The best shape of cluster for the site-dependent Hubbard model on the frustrated diamond chain at n = 1

Spin-½ electrons move on an infinite one-dimensional lattice with sites A, B and C in each cell. Each cell's bonds, with the far end's cell offset in brackets, are of two types:
  α (sides): A–B, A–C, B–A(1), C–A(1), with t = 1
  β (short diagonals): B–C, with t = 0.5
Coordination numbers are 4 for A, and 3 for B and C.

  H = −Σ_bonds t T_ij + Σ_sites U d_i,

with T_ij = Σ_σ (c†_iσ c_jσ + h.c.), n_i = n_i↑ + n_i↓ and d_i = n_i↑ n_i↓. Here U = 2 on A; U = 0 on B and C. There is n = 1 electron per site, and e is the ground-state energy per site.

Which of these clusters of five sites gives the highest lower bound on e? Sites are named by position, so B1 is site B of cell 1.
  (a) A0 B0 A1 B1 C1
  (b) B0 C0 A1 B1 C1
  (c) A0 B0 C0 A1 B1

Bounds are rounded outwards (lower ones down, upper ones up), and a tiny safety margin can shift even round values. Gaps come from the printed numbers.

Averaging a ground state over the lattice's symmetries keeps its energy and gives equivalent terms equal means. The equivalent sites are B ~ C. So if a cluster operator h has the same total coefficient, for each type of term, as one cell of H − μ Σ n_i, then 3e − 3μ = ⟨h⟩, which is at least the lowest level λ of h over all sectors of particle number and Sᶻ. Each bound has its own best μ, and a cluster's means refer to a mixture of the lowest states of h with the right density. A cell has four α bonds and one β bond, so with the sites numbered as listed, equal weights are:
cluster | bonds | shape | weight of a bond (α, β) | of a site (A, B)
(a) | α 12 23 34 35, β 45 | triangle, two dangling sites | 1, 1 | 1/2, 2/3
(b) | α 13 23 34 35, β 12 45 | two triangles | 1, 1/2 | 1, 1/2
(c) | α 12 13 24 34 45, β 23 | two triangles, one dangling site | 4/5, 1 | 1/2, 2/3

Upper bounds come from trial states. Uncorrelated sites, filled at random so as to minimize just the on-site terms, have energy 0. A Hartree–Fock state with no appreciable local spins and about equal densities on equivalent sites gives e ≤ −1.1400. Matrix-product states of bond dimension 16 and 40 give e ≤ −1.1458 and −1.1477. A gap is the distance from a lower bound to −1.1477, relative to the energy 1.1477 gained over the uncorrelated sites.

Each bound is at its best μ. N lists the particle numbers in one optimal mixture, with uncertified probabilities.
cluster | equal weights | optimized weights | gap | N | seconds
(a) | −1.6819 | −1.4828 | 29% | 3 (0.01), 4 (0.40), 5 (0.30), 6 (0.27), 7 (0.02) | 0.3
(b) | −1.3758 | −1.3758 | 20% | 4 (0.35), 5 (0.26), 6 (0.28), 7 (0.08), 8 (0.03) | <0.1
(c) | −1.4331 | −1.2690 | 11% | 4 (0.240), 5 (0.616), 6 (0.140), others (0.004) | 0.2

Cluster (c) is best after optimization, while with equal weights (b) is best. Here a cluster with more bonds always gives the better optimized bound. Reweighting helps (a) most, by 0.1991.

The weights of (a), at μ = 0.35, round to
  h = −1.16 T_23 − 2.84(T_34 + T_35)/2 − 0.5 T_45 + 2 d_3 − 0.35 n_3 + 0.3 n_2 − (n_4 + n_5)/2.
With 0, 1, 2, … electrons the lowest levels are about 0.00, −2.90, −5.493, −5.498, −5.498, −5.498, −5.498, −5.498, −5.498, −3.21, −0.10. The proved minimum gives e ≥ [−5.4984 + 0.35 × 3]/3 = −1.4828.

For (c), at μ = 0.49, h is the sum over rows of the coefficient times the average of the operators.
operators | equal share | mean at equal shares (uncertified) | optimized coefficient, rounded
T_ij on α bonds, total −4:
  T_12, T_13 | 2/5 | 1.13 | −1.93
  T_24, T_34 | 2/5 | 0.70 | −2.01
  T_45 | 1/5 | 1.64 | −0.06
d_i on A, total 2:
  d_1 | 1/2 | 0.07 | 0.87
  d_4 | 1/2 | 0.11 | 1.13
n_i on A, total −0.49:
  n_1 | 1/2 | 0.60 | −0.22
  n_4 | 1/2 | 0.74 | −0.27
n_i on B and C, total −0.98:
  n_2, n_3 | 2/3 | 1.07 | −1
  n_5 | 1/3 | 1.36 | 0.02
The terms that leave no choice add −0.5 T_23.
The levels are about 0.00, −2.63, −5.19, −5.277, −5.277, −5.277, −5.277, −5.23, −4.82, −2.98, −0.94. The proved minimum gives e ≥ [−5.2773 + 0.49 × 3]/3 = −1.2691. A separate certificate, not shown, has less rounded coefficients, and its own minimum over all particle numbers gives −1.2690. Equal weights let ⟨T_45⟩ exceed ⟨T_24⟩ by 0.94, and the optimum brings both to about 0.96.

The gap 0.1213 of (c) splits among the terms of H by the difference of their uncertified means:
term | coefficient per site | mean in the bound | in the best trial state | part of the gap
T_ij on α bonds | −4/3 | 0.9567 | 0.8538 | 0.137
T_ij on β bonds | −1/6 | 0.3335 | 0.3664 | −0.005
d_i on A | 2/3 | 0.0934 | 0.0774 | −0.011

Two shapes can share H, each adding its own λ. Pairing (c) with (b) gives −1.2668, and pairing it with (a) gains nothing at this precision.

Result: −1.2668 ≤ e ≤ −1.1477, a gap of 10%. The lower bound comes from pairing (c) with (b), by a separate certificate that is not shown.

With U set to zero, the optimized bounds become (a) −1.5997, (b) −1.5001 and (c) −1.4059, so the lead is unchanged.